Barta's bound for the Heisenberg model on a 12-site fragment of the honeycomb lattice

For 12 spins 1/2, H = Σ Sᵢ·Sⱼ over 13 bonds: 1–3, 2–3, 2–4, 3–5, 4–7, 5–6, 5–8, 6–9, 7–8, 7–10, 8–11, 9–12, 11–12. Bound the lowest energy E with total Sᶻ = 0, and the step from E to the lowest energy with Sᶻ = 1.

Bounds are rounded outwards (lower ones down, upper ones up) unless marked “about”. Errors and the step's range come from the printed bounds.

Rotating the sublattice {1,2,5,7,9,11} by π about z (Marshall) makes every exchange element −1/2, so E ≥ min Hψ/ψ for any ψ > 0 on the 924 configurations with 6 spins down. By Lieb–Mattis the ground state has spin (6 − 6)/2 = 0, so E is its energy. If a counts antiparallel bonds, ψ = 1 has Hψ/ψ = 3.25 − a. As a is at most 13 and averages 13×2×6×6/(12×11) = 78/11, −9.75 ≤ E ≤ −3.840.

Take ψ = tᵃ with t = 1.37. Exchanging an antiparallel bond's spins adds −½t^(the change in a) to the diagonal energy. The worst configuration at each a:
a | configurations | down spins of the worst | Hψ/ψ
13 | 2 | {1,2,5,7,9,11} | −3.25 − ½(6t⁻² + 4t⁻³ + 3t⁻⁴) ≥ −6.052
11 | 22 | {3,4,5,9,10,11} | −2.25 − ½(3 + 4t⁻¹ + 4t⁻²) ≥ −6.276
10 | 40 | {1,2,5,7,8,9} | −1.75 − ½(t³ + 2 + 2t⁻¹ + 4t⁻² + t⁻³) ≥ −6.026
9 | 132 | {1,2,7,8,9,11} | −1.25 − ½(t⁴ + 4 + 2t⁻¹ + 2t⁻²) ≥ −6.275
8 | 200 | {1,4,5,7,8,9} | −0.75 − ½(t³ + 2t² + 3 + t⁻¹ + t⁻²) ≥ −6.044
7 | 180 | {1,4,7,8,9,11} | −0.25 − ½(t⁴ + 3t² + 2 + t⁻²) ≥ −6.094
6 | 162 | {1,4…8} | 0.25 − ½(t³ + 4t² + 1) ≥ −5.290
5 | 130 | {4…9} | 0.75 − ½(t⁴ + t³ + 3t²) ≥ −5.113
4 | 48 | {2,4,6,7,9,10} | 1.25 − ½(t⁴ + 2t³ + t²) ≥ −4.022
3 | 6 | {1…6} | 1.75 − ½(t⁴ + t³ + t²) ≥ −2.236
2 | 2 | {1,2,3,4,7,10} | 2.25 − ½(2t⁴) ≥ −1.273
So E ≥ −6.276. Raising t worsens the row a = 9, and lowering it a = 11. Numerically, those values of a hold 24% and 32% of the true state's weight.

For comparison, H is the sum of the stars of 1, 2 and 3 bonds around {1,2,5,7,9,11}, with the minima −(1 + 2)/4, −(2 + 2)/4 and −(3 + 2)/4, so E ≥ −0.75 − 3×1 − 2×1.25 = −6.25.

The eigenvector certifies −5.52693 ≤ E ≤ −5.52692. Barta's and Rayleigh's bounds, each optimized, with parameters counted after symmetry and errors relative to that upper end:
  tᵃ (1 parameter): −6.275 (14%) and −5.265 (4.7%)
  a factor per bond (8 parameters): −5.897 (6.7%) and −5.391 (2.5%)
  + pairs at distance 2 (17 parameters): −5.793 (4.8%) and −5.444 (1.5%)
  + all pairs (30 parameters, 0.1 s): −5.667 (2.5%) and −5.504 (0.41%)
Rayleigh's best t is about 1.594, and at its unrounded value Barta's bound is about −8.5.

With 5 spins down, such functions give [−5.328, −5.138]. So by them alone the singlet–triplet gap lies between −5.328 + 5.504 = 0.176 and −5.138 + 5.667 = 0.529. That sector's eigenvector certifies [−5.15181, −5.15180], and the two eigenvectors narrow the difference to [0.37511, 0.37513].